Confining the equilibrium size of ¹A₁′ in two electrons on six charges 1/2 (triangle with its midpoints)

Two electrons move in the continuum around fixed point charges: X(1), X(2) and X(3) form an equilateral triangle of side 2R, and X(4), X(5) and X(6) are the midpoints of the sides opposite them, in that order. In atomic units Ĥ = h₁ + h₂ + 1/r₁₂ + C/R, with h = −∇²/2 − (1/2)/r_X(1) − (1/2)/r_X(2) − (1/2)/r_X(3) − (1/2)/r_X(4) − (1/2)/r_X(5) − (1/2)/r_X(6). Here C/R is the centres' exact repulsion, so C is 9·(1/4)/1 + 3·(1/4)/1.732 + 3·(1/4)/2 ≈ 3.058. The point group is D3h, with X(1) at (1.15, 0, 0)R and X(4) at (−0.58, 0, 0)R and the others placed by symmetry. E(R) is the lowest level in ¹A₁′ (totally symmetric). Where is its minimum, with the shape held fixed?

Bounds are rounded outwards (lower ones down, upper ones up), C is rounded down in the bound for small R, and each chord's constant term comes from its rounded slope. Gaps and percentages come from the printed numbers, and the gaps are rounded up.

At each size, h is replaced by certified lower bounds on its levels, and 1/r₁₂ by the smaller (Q r₁₂ Q)⁻¹ on a set Q of orbital pairs. That is Bazley's lower bound on E, and it also gives a ρ below the next level. A normalized ψ of K correlated Gaussians gives the upper bound λ, with residual r = (Ĥ − λ)ψ. For a shift c that makes Ĥ + c positive, (Ĥ − E)(Ĥ − ρ)/(Ĥ + c) ≥ 0. This weighted form of Temple's inequality puts E within the gap μ(ρ + c)/(ρ − λ) of λ, for a certified μ ≥ ⟨r|(Ĥ + c)⁻¹|r⟩, rounded up far enough to cover the rounding of λ. An uncertified scan with a small basis locates the well and guides the choice of sizes. At R = 2.23, where ρ = −0.199 and c = 1.699:

K | λ | weighted gap
8 | −0.5496 | 0.00408·1.5/0.3506 ≤ 0.0175
16 | −0.55081 | 0.000884·1.5/0.35181 ≤ 0.00377
32 | −0.551102 | 0.000143·1.5/0.352102 ≤ 0.000610
64 | −0.5511484 | 1.75×10⁻⁵·1.5/0.3521484 ≤ 0.0000746
128 | −0.55115390 | 2.34×10⁻⁶·1.5/0.35215390 ≤ 0.00000997

The well's lowest upper bound is U = −0.55115390, at R = 2.23. Other sizes, each with its own c, can do with fewer Gaussians where they lie well above that:

R | Bazley | ρ | K | λ | weighted gap | best lower bound L | seconds
1.2 | −0.3828 | 0.403 | 8 | −0.3594 | 0.00411·2.955/0.7624 ≤ 0.0160 | −0.3754 | 9.1
1.9 | −0.5537 | −0.113 | 32 | −0.542014 | 0.000145·1.728/0.429014 ≤ 0.000585 | −0.542599 | 11
2.16 | −0.5601 | −0.182 | 128 | −0.55082313 | 1.99×10⁻⁶·1.553/0.36882313 ≤ 0.00000838 | −0.55083151 | 60
2.214 | −0.5599 | −0.195 | 128 | −0.55113682 | 2.07×10⁻⁶·1.514/0.35613682 ≤ 0.00000880 | −0.55114562 | 66
2.23 | −0.5598 | −0.199 | 128 | −0.55115390 | 2.34×10⁻⁶·1.5/0.35215390 ≤ 0.00000997 | −0.55116387 | 61
2.247 | −0.5599 | −0.204 | 128 | −0.55113679 | 2.10×10⁻⁶·1.506/0.34713679 ≤ 0.00000912 | −0.55114591 | 63
2.31 | −0.5591 | −0.207 | 128 | −0.55077733 | 2.10×10⁻⁶·1.48/0.34377733 ≤ 0.00000905 | −0.55078638 | 60
2.7 | −0.5474 | −0.254 | 32 | −0.541123 | 0.000173·1.304/0.287123 ≤ 0.000786 | −0.541909 | 10
5.5 | −0.4211 | −0.300 | 8 | −0.4172 | 0.00485·0.844/0.1172 ≤ 0.0350 | −0.4211 | 7.8
12 | −0.3033 | −0.289 | 8 | −0.3004 | 0.00223·1.187/0.0114 ≤ 0.2322 | −0.3033 | 14
25 | −0.2744 | −0.275 | 8 | −0.2707 | no bound | −0.2744 | 14

Scaling lengths by R turns R²Ĥ into a kinetic energy plus R times a fixed potential, so R²E is concave and lies above its chords. Between sizes a and b, R²(E − U) is therefore at least its own chord less |U|(R − a)(b − R). Give each size with L > U the reach w = R√((L − U)/|U|), rounded down. By Cauchy–Schwarz, E stays above U between two sizes whose reaches add up to more than the step between them:

R | L − U | w | w + next w, against the step
1.2 | 0.17575390 | 0.677 | 0.913 > 0.7
1.9 | 0.00855490 | 0.236 | 0.2882 > 0.26
2.16 | 0.00032239 | 0.0522 | 0.06078 > 0.054
2.214 | 0.00000828 | 0.00858 | —
2.23 | −0.00000997 | no reach | —
2.247 | 0.00000799 | 0.00855 | 0.06815 > 0.063
2.31 | 0.00036752 | 0.0596 | 0.4086 > 0.39
2.7 | 0.00924490 | 0.349 | 3.019 > 2.8
5.5 | 0.13005390 | 2.67 | 10.71 > 6.5
12 | 0.24785390 | 8.04 | 25.74 > 13
25 | 0.27675390 | 17.7 | —

For small R, uniting the centres and dropping the electrons' repulsion (1s², charge 3) gives E ≥ −9 + 3.058/R, which is at least 1.19 up to R = 0.3. Its reach there is 0.533, and 1.21 > 0.9 joins it to R = 1.2. For large R, the lowest level of h is above −0.2167 at R = 25 and never falls on stretching (Lieb and Simon), so from there on E ≥ −0.4334 > U. Over all R, then, E is lowest between R = 2.214 and 2.247 (±0.74%). The chords there, rounded down to R²E ≥ 2.73368546 − 2.45496335R and 2.74988233 − 2.46222652R, keep E above −0.5511649 and −0.5511654, so that minimum is in [−0.5511654, −0.55115390]. The minimum is between 0.30115390 and 0.3011654 below separated centres with one 1s electron on a charge 1/2 and one 1s electron on another charge 1/2 (−1/8 − 1/8 = −0.25), a depth known to ±0.0019%. Other ways of breaking up, or of changing shape, may lie lower. Bazley's bounds alone first exceed U at R = 1.2 and 2.7, going outwards.